A two-dimensional exciton moving across a magnetic field

An electron and a hole with mass ratio m_h/m_e = 1 have pseudomomentum K = 30 across a field B = 10, which puts their guiding centres K/B = 3 apart. In units with reduced mass and Coulomb coupling 1, their relative motion has H = ½p² + 12.5(x − 3)² + 12.5y² − 1/r. Enclose E, the lowest level with odd parity under y → −y, in the 2D continuum.

Bounds, including intermediate ones, are rounded outwards (lower ones down, upper ones up). Gaps and percentages come from the printed numbers.

Expanded, H = H₀ − 1/r with H₀ = ½p² + 12.5r² − 75x + 112.5. Its normal modes have Ω = 5 along x; Ω = 5 along y, with one quantum of 5 for the odd parity. So its spectrum in the sector starts at E₀ = 10.

Dropping the harmonic terms leaves the Coulomb level n = 3/2, so E ≥ −2/9. Giving 0.095p² to the attraction puts its level n = 3/2 at −(2/9)/0.19. Then H₀ − 0.095p² starts at 10·√0.81 ≥ 9.0000. Together, E ≥ 7.8304. From above, the trial function r e^(−λr) with n, abs(m) = 3/2, 1 has ⟨H⟩ = 0.5λ² − (2/3)λ + 112.5 + 62.5/λ², and λ = 3.5 gives E ≤ 121.3938.

To prove E ≥ ε, show that H − ε has no negative eigenvalue. For a share t of the kinetic energy, write H − ε = [t(p² + λ²)/2 − 1/r] + W. The bracket is diagonal in the Sturmians, which are Coulomb functions with the common exponent λ and ⟨1/r⟩ = 1. Its entries are tλn − 1, with n = radial nodes + |m| + ½, so only the first few are negative. If W ≥ 0, then W ≥ WP(PWP)⁻¹PW for any projector P (Aronszajn), and with P on a few Sturmians that leaves a finite matrix. For one function φ, with w = ⟨s, Wφ⟩ on each Sturmian s, the determinant changes sign, so that one negative eigenvalue is lifted, if ⟨φ, Wφ⟩ + Σw²/(tλn − 1) < 0. Sturmians left out of a table have w = 0.

Take t = 0.13, λ = 3.5 and ε = 8.5. Then H₀ − 0.065p² starts at 10·√0.87 ≥ 9.3273. That is at least ε + tλ²/2 = 9.29625, so W ≥ 0. For the single Sturmian φ with n, abs(m) = 3/2, 1,
  Wφ = [4.5675/r + 97.875 + 12.5r² − 75x]φ.
The table has each operator's element between s and φ at λ = 1. By scaling, w is their sum with the weights 97.875/3.5 ≈ 27.964, 12.5/3.5³ ≈ 0.29155 and −75/3.5² ≈ −6.1224, plus 4.5675 for s = φ.
s (n, abs(m)) | overlap | r² | x | w | tλn − 1 | w²/(tλn − 1)
3/2, 1 | 3/2 | 15/2 | 0 | 48.70 | −0.3175 | −7470
5/2, 1 | −√3/2 | −15√3/2 | 0 | −28.00 | 0.1375 | 5702
5/2, 2 | 0 | 0 | 5√3/4 | −13.26 | 0.1375 | 1279
7/2, 1 | 0 | 15√6/4 | 0 | 2.678 | 0.5925 | 12.10
7/2, 2 | 0 | 0 | −√15/4 | 5.928 | 0.5925 | 59.31
9/2, 1 | 0 | −3√10/4 | 0 | −0.6915 | 1.0475 | 0.46
The last column and ⟨φ, Wφ⟩ = 48.70 add up to −370 < 0. That lifts the bracket's only negative entry, so E ≥ 8.5.

Now P takes all Sturmians with n ≤ N. The upper bound is Rayleigh–Ritz's in the same shells, with its own λ, and both are checked in interval arithmetic.
N | functions | λ | t | lower | upper | gap/binding | seconds, given λ
3/2 | 1 | 3.5 | 0.13 | 8.5 | 122 | 340 | 0.02
5/2 | 3 | 4 | 0.083 | 8.9 | 90 | 240 | 0.04
7/2 | 6 | 4 | 0.066 | 9.1 | 63 | 160 | 0.02
11/2 | 15 | 4 | 0.045 | 9.4 | 35 | 77 | 0.02
15/2 | 28 | 4 | 0.034 | 9.5 | 23 | 41 | 0.03
21/2 | 55 | 5 | 0.021 | 9.63 | 14.4 | 14 | 0.04
29/2 | 105 | 6 | 0.015 | 9.65 | 10.8 | 3.5 | 0.05
41/2 | 210 | 6 | 0.0145 | 9.6662 | 9.726 | 0.18 | 0.3
57/2 | 406 | 8 | 0.008963 | 9.668268 | 9.66848 | 6.4e-4 | 1
73/2 | 666 | 15 | 0.002823 | 9.6682875 | 9.6682905 | 9.0e-6 | 6
The binding energy obeys 0.3317095 ≤ E₀ − E ≤ 0.3317125, and relative gaps use its lower end. The earlier lower bounds fall short of the best upper one by 2980% (free atom), 554% (shared kinetic energy) and 352% (one-function projection).

Keeping only the lowest angular momenta, at N = 41/2 and the same λ, with t searched afresh:
max abs(m) | its weight in ψ at N = 73/2 (uncertified) | lower | upper
1 | 0.0074 | 8.4 | 121
2 | 0.0275 | 8.8 | 87
3 | 0.0553 | 9.1 | 59
4 | 0.0839 | 9.2 | 42
5 | 0.1070 | 9.3 | 31

The best Ritz function's moments (uncertified), with the first trial's in brackets, are ⟨1/r⟩ ≈ 0.332 (2.33), ⟨x²⟩ ≈ 9.07 (0.102), ⟨y²⟩ ≈ 0.300 (0.306) and ⟨x⟩ ≈ 3.00 (0).

Other levels, bounded the same way:
sector | level | lower | upper | level − E ≥ | ≤
even in y | 1 | 4.66449 | 4.66455 | −5.00381 | −5.00373

The sector's lowest level of H + gx is concave in g, and its slope is the mean ⟨x⟩. So the chords between lower bounds at ±g and E ≤ 9.6682905 enclose that mean.
g | lower at g | lower at −g | mean ≥ | ≤
20 | 61.5493902 | −58.2702600 | 2.59 | 3.40
2 | 15.5792394 | 3.5963940 | 2.955 | 3.036
0.2 | 10.2665474 | 9.0683100 | 2.9912 | 3.0000
The exciton's velocity is dE/dK = 2.5·(3 − ⟨x⟩), so 0.000 ≤ dE/dK ≤ 0.022, against 7.5 without the field.